Is Seidl's plan optimal for four electrons with a softened Coulomb repulsion?

On a continuous line, the unit cells from x = 0 to 7 have constant densities ρ = A 0.2, B 0.3, C 0.3, D 0.5, E 0.9, F 0.9, G 0.9. Pairs at distance d repel with w = 1/√(d² + 9). V is the least mean repulsion of any plan, a joint distribution of the 4 positions with density ρ.

Bounds on V are rounded outwards (lower ones down, upper ones up), and percentages come from the printed numbers. Numbers after “at least” are rounded down, and those after “within” up, as is the constant κ.

With ∫xρ = 17.9 and ∫x²ρ ≈ 92.533, the mean d² of a pair is at most about (2/3)(92.533 − 320.41/4) = 8.287, which would need a fixed centre of mass. As w is falling and convex in d², V ≥ 1.443.

The running totals of ρ are 0.2, 0.5, 0.8, 1.3, 2.2, 3.1, 4. Seidl's plan puts particles where they reach t, t + 1, t + 2 and t + 3, for t uniform in (0, 1), moving linearly through
t | positions | repulsion, at the unrounded positions
0 | 0, 3.4, 4.78, 5.89 | 1.421
0.1 | 0.5, 3.6, 4.89, 6 | 1.459
0.2 | 1, 3.8, 5, 6.11 | 1.499
0.3 | 1.33, 4, 5.11, 6.22 | 1.524
0.5 | 2, 4.22, 5.33, 6.44 | 1.570
0.8 | 3, 4.56, 5.67, 6.78 | 1.645
1 | 3.4, 4.78, 5.89, 7 | 1.666
Integrating over t gives V ≤ 1.565648. The plan would be optimal if w were convex in d, but w is concave below d ≈ 2.12. The tangent at d = 3.82 stays under w down to 0, and using it on that stretch makes w convex and gives V ≥ 1.513893. The two differ because neighbours come within 1.12.

A plan on cell centres becomes a continuous one, with the same distances, when all particles slide together across their cells. This one gives V ≤ 1.5688:
probability | cells | d | repulsion, rounded
0.2 | AEEG | 4, 4, 6, 0, 2, 2 | 0.20000 + 0.20000 + 0.14907 + 0.33333 + 0.27735 + 0.27735 = 1.43710
0.1 | BEFF | 3, 4, 4, 1, 1, 0 | 0.23570 + 0.20000 + 0.20000 + 0.31623 + 0.31623 + 0.33333 = 1.60149
0.2 | BEFG | 3, 4, 5, 1, 2, 1 | 0.23570 + 0.20000 + 0.17150 + 0.31623 + 0.27735 + 0.31623 = 1.51701
0.1 | CDFG | 1, 3, 4, 2, 3, 1 | 0.31623 + 0.23570 + 0.20000 + 0.27735 + 0.23570 + 0.31623 = 1.58121
0.2 | CEFG | 2, 3, 4, 1, 2, 1 | 0.27735 + 0.23570 + 0.20000 + 0.31623 + 0.27735 + 0.31623 = 1.62286
0.2 | DDFG | 0, 2, 3, 2, 3, 1 | 0.33333 + 0.27735 + 0.23570 + 0.27735 + 0.23570 + 0.31623 = 1.67566

For a lower bound, take any plan and round each coordinate up or down at random, independently and without bias, to a mesh of spacing h. That adds a variance of h²/6 on average, so if w″ ≤ κ the repulsion rises by at most κh²/6 for each pair, or κh² in all. Here w″ peaks at d² = 13.5, and κ = 0.0075 suffices. Whatever the plan, each cell's weight goes equally to its ends, giving node occupations m. So for any potential u on the nodes, the rounded plan costs at least the mesh bound, Σmu + min(repulsion − Σu), minimized over all their configurations. For h = 1, with an optimal u rounded:
x = 0, 1, 2, 3, 4, 5, 6, 7: m = 0.1, 0.25, 0.3, 0.4, 0.7, 0.9, 0.9, 0.45; u = 0, 0.0866, 0.1853, 0.2956, 0.3618, 0.3801, 0.3298, 0.2268
Rounded down, Σmu is 1.18971 and the minimum is 0.35855, with particles at 3, 4, 5 and 7.

Finer meshes, with upper bounds from sliding plans across cells of side h (the best of which stands for V in gap/V), give
h | nodes | mesh bound | κh², rounded up | V ≥ | V ≤ | gap/V | time
1 | 8 | 1.5482 | 0.0075 | 1.5407 | 1.5688 | 1.8% | 0.02 s
1/2 | 15 | 1.5555 | 0.0019 | 1.5536 | 1.5608 | 0.46% | 0.02 s
1/4 | 29 | 1.55767 | 0.00047 | 1.55720 | 1.55900 | 0.12% | 0.07 s
1/8 | 57 | 1.55822 | 0.00012 | 1.55810 | 1.55856 | 0.030% | 0.5 s
1/16 | 113 | 1.558363 | 0.000030 | 1.558333 | 1.558445 | 0.0072% | 4 s

In the finest mesh plan, particles can coincide, and the centre of mass has variance 0.082, against 0.25 in Seidl's. A particle's mean distance to its nearest neighbour, by its cell, is (uncertified)
cell | A | B | C | D | E | F | G
Seidl's plan | 3.10 | 2.54 | 1.89 | 1.33 | 1.11 | 1.11 | 1.11
mesh plan | 3.54 | 2.92 | 1.93 | 0.60 | 0.65 | 0.60 | 1.19

The best of these bounds are 1.558333 ≤ V ≤ 1.558445, so Seidl's plan is too high by at least 0.46%. Changing the range in w = 1/√(d² + s), and taking the better of the mesh h = 1/8 and the bounds from Seidl's plan:
s | V ≥ | V ≤ | Seidl's plan | which is
1 | 2.6647 | 2.6675 | 2.6675 | within 0.11%, but not proved optimal
4 | 1.99802 | 1.99910 | 2.00227 | too high by at least 0.15%
25 | 1.06360 | 1.06376 | 1.06858 | too high by at least 0.45%
81 | 0.63724 | 0.63729 | 0.63898 | too high by at least 0.26%